Casimir bounds for a Heisenberg magnet on a graph of six sites and eight bonds

Site i has spin sᵢ and spin vector Sᵢ (ħ = 1). Enclose the lowest eigenvalue E₀ of
  (a) H = S₁·S₂ + 4S₁·S₃ + S₂·S₃ + S₂·S₄ + 4S₃·S₄ + S₃·S₅ + S₃·S₆ + 3S₅·S₆, with all spins 3/2
  (b) H = S₁·S₂ + S₁·S₃ + S₂·S₃ + S₂·S₄ + S₃·S₄ + S₃·S₅ + S₃·S₆ + S₅·S₆, with all spins 1/2
  (c) H = 3S₁·S₂ + 3S₁·S₃ + 3S₂·S₃ + 3S₂·S₄ + 3S₃·S₄ + S₃·S₅ + S₃·S₆ + S₅·S₆, with all spins 1/2

(a) Giving each term its own lowest eigenvalue, E₀ ≥ −60. Larger blocks can do better, and the addition of angular momenta solves some of them.

If the spins of two groups of sites add up to p ≥ q, the scalar product of their spin vectors is at least −q(p + 1). Allowing stars (a site with some of its neighbours), write H as the sum of the left sides in
  3S₅·S₆ ≥ −3·(3/2)·(5/2) = −45/4
  S₁·(S₂ + S₃) ≥ −(3/2)·4 = −6
  2S₃·(S₁ + S₄) ≥ −2·(3/2)·4 = −12
  S₃·(S₁ + S₂ + S₄ + S₅ + S₆) ≥ −(3/2)·(17/2) = −51/4
  S₄·(S₂ + S₃) ≥ −6
The shared terms add up: 1 + 2 + 1 = 4 for S₁·S₃; 2 + 1 + 1 = 4 for S₃·S₄. So E₀ ≥ −48.

Over all pairs of a group with total spin S, Σ Sᵢ·Sⱼ = [S(S+1) − Σ sᵢ(sᵢ+1)]/2. Allowing fully connected groups, write H as the sum of the left sides in
  2S₅·S₆ ≥ −2·(3/2)·(5/2) = −15/2
  (1/2)S₂·(S₁ + S₄) ≥ −(1/2)·(3/2)·4 = −3
  (7/2)S₃·(S₁ + S₄) ≥ −(7/2)·(3/2)·4 = −21
  (1/2)[S₁·S₂ + S₁·S₃ + S₂·S₃] ≥ (1/2)(3/4 − 3·(15/4))/2 = −21/8
  (1/2)[S₂·S₃ + S₂·S₄ + S₃·S₄] ≥ −21/8
  S₃·S₅ + S₃·S₆ + S₅·S₆ ≥ (3/4 − 3·(15/4))/2 = −21/4
Here 2 + 1 = 3 for S₅·S₆; 1/2 + 1/2 = 1 for S₁·S₂, S₂·S₄, S₂·S₃; 7/2 + 1/2 = 4 for S₁·S₃, S₃·S₄. So E₀ ≥ −42. Allowing bipartite blocks (two groups with every bond between them) gains nothing.

For an upper bound, take the state with
  S₂ + S₃ (spin 3) and S₁ + S₄ (spin 3) coupled to spin 0, with scalar product −12
  the singlet S₅·S₆ = −15/4
In a group of sites at its largest spin p, Sᵢ acts as sᵢ/p times the group's spin, and an inner bond gives sᵢsⱼ. A bond between separate factors of the state gives ⟨Sᵢᶻ⟩⟨Sⱼᶻ⟩. This gives ⟨H⟩ = −3 + 4·(−3) + 9/4 − 3 + 4·(−3) + 3·(−15/4) = −39.

Hence −42 ≤ E₀ ≤ −39, a gap of 7.7% of the trial energy's depth below the spectrum's mean (at 0). Numerically (uncertified) E₀ ≈ −39.0000, so the lower bound has all of the slack.

(b) Term by term, E₀ ≥ −6.

Allowing stars, write H as the sum of the left sides in
  S₅·S₆ ≥ −(1/2)·(3/2) = −3/4
  S₂·(S₁ + S₄) ≥ −(1/2)·2 = −1
  S₃·(S₁ + S₂ + S₄ + S₅ + S₆) ≥ −(1/2)·(7/2) = −7/4
So E₀ ≥ −7/2 = −3.5.

Allowing fully connected groups, write H as the sum of the left sides in
  (1/2)S₂·(S₁ + S₄) ≥ −(1/2)·(1/2)·2 = −1/2
  (1/2)S₃·(S₁ + S₄) ≥ −1/2
  (1/2)[S₁·S₂ + S₁·S₃ + S₂·S₃] ≥ (1/2)(3/4 − 3·(3/4))/2 = −3/8
  (1/2)[S₂·S₃ + S₂·S₄ + S₃·S₄] ≥ −3/8
  S₃·S₅ + S₃·S₆ + S₅·S₆ ≥ (3/4 − 3·(3/4))/2 = −3/4
Here 1/2 + 1/2 = 1 for S₁·S₂, S₂·S₄, S₁·S₃, S₃·S₄, S₂·S₃. So E₀ ≥ −5/2 = −2.5.

For an upper bound, take the state with
  S₁ + S₄ (spin 1) and S₂ + S₃ (spin 1) coupled to spin 0, with scalar product −2
  the singlet S₅·S₆ = −3/4
This gives ⟨H⟩ = −1/2 − 1/2 + 1/4 − 1/2 − 1/2 − 3/4 = −5/2 = −2.5. The bounds meet, so E₀ = −5/2 = −2.5.

(c) Term by term, E₀ ≥ −27/2.

Allowing stars, write H as the sum of the left sides in
  S₅·S₆ ≥ −3/4
  S₁·(S₂ + S₃) ≥ −1
  2S₂·(S₁ + S₃ + S₄) ≥ −2·(1/2)·(5/2) = −5/2
  S₃·(S₁ + S₄) ≥ −1
  S₃·(S₁ + S₂ + S₄ + S₅ + S₆) ≥ −7/4
  S₄·(S₂ + S₃) ≥ −1
Here 1 + 2 = 3 for S₁·S₂; 1 + 1 + 1 = 3 for S₁·S₃, S₃·S₄; 2 + 1 = 3 for S₂·S₃, S₂·S₄. So E₀ ≥ −8.

Allowing fully connected groups, write H as the sum of the left sides in
  (3/2)S₂·(S₁ + S₄) ≥ −(3/2)·(1/2)·2 = −3/2
  (3/2)S₃·(S₁ + S₄) ≥ −3/2
  (3/2)[S₁·S₂ + S₁·S₃ + S₂·S₃] ≥ (3/2)(3/4 − 3·(3/4))/2 = −9/8
  (3/2)[S₂·S₃ + S₂·S₄ + S₃·S₄] ≥ −9/8
  S₃·S₅ + S₃·S₆ + S₅·S₆ ≥ −3/4
Here 3/2 + 3/2 = 3 for S₁·S₂, S₂·S₄, S₁·S₃, S₃·S₄, S₂·S₃. So E₀ ≥ −6.

For an upper bound, take the state with
  S₂ + S₃ (spin 1) and S₁ + S₄ (spin 1) coupled to spin 0, with scalar product −2
  the singlet S₅·S₆ = −3/4
This gives ⟨H⟩ = 3·(−1/2) + 3·(−1/2) + 3·(1/4) + 3·(−1/2) + 3·(−1/2) − 3/4 = −6. The bounds meet, so E₀ = −6.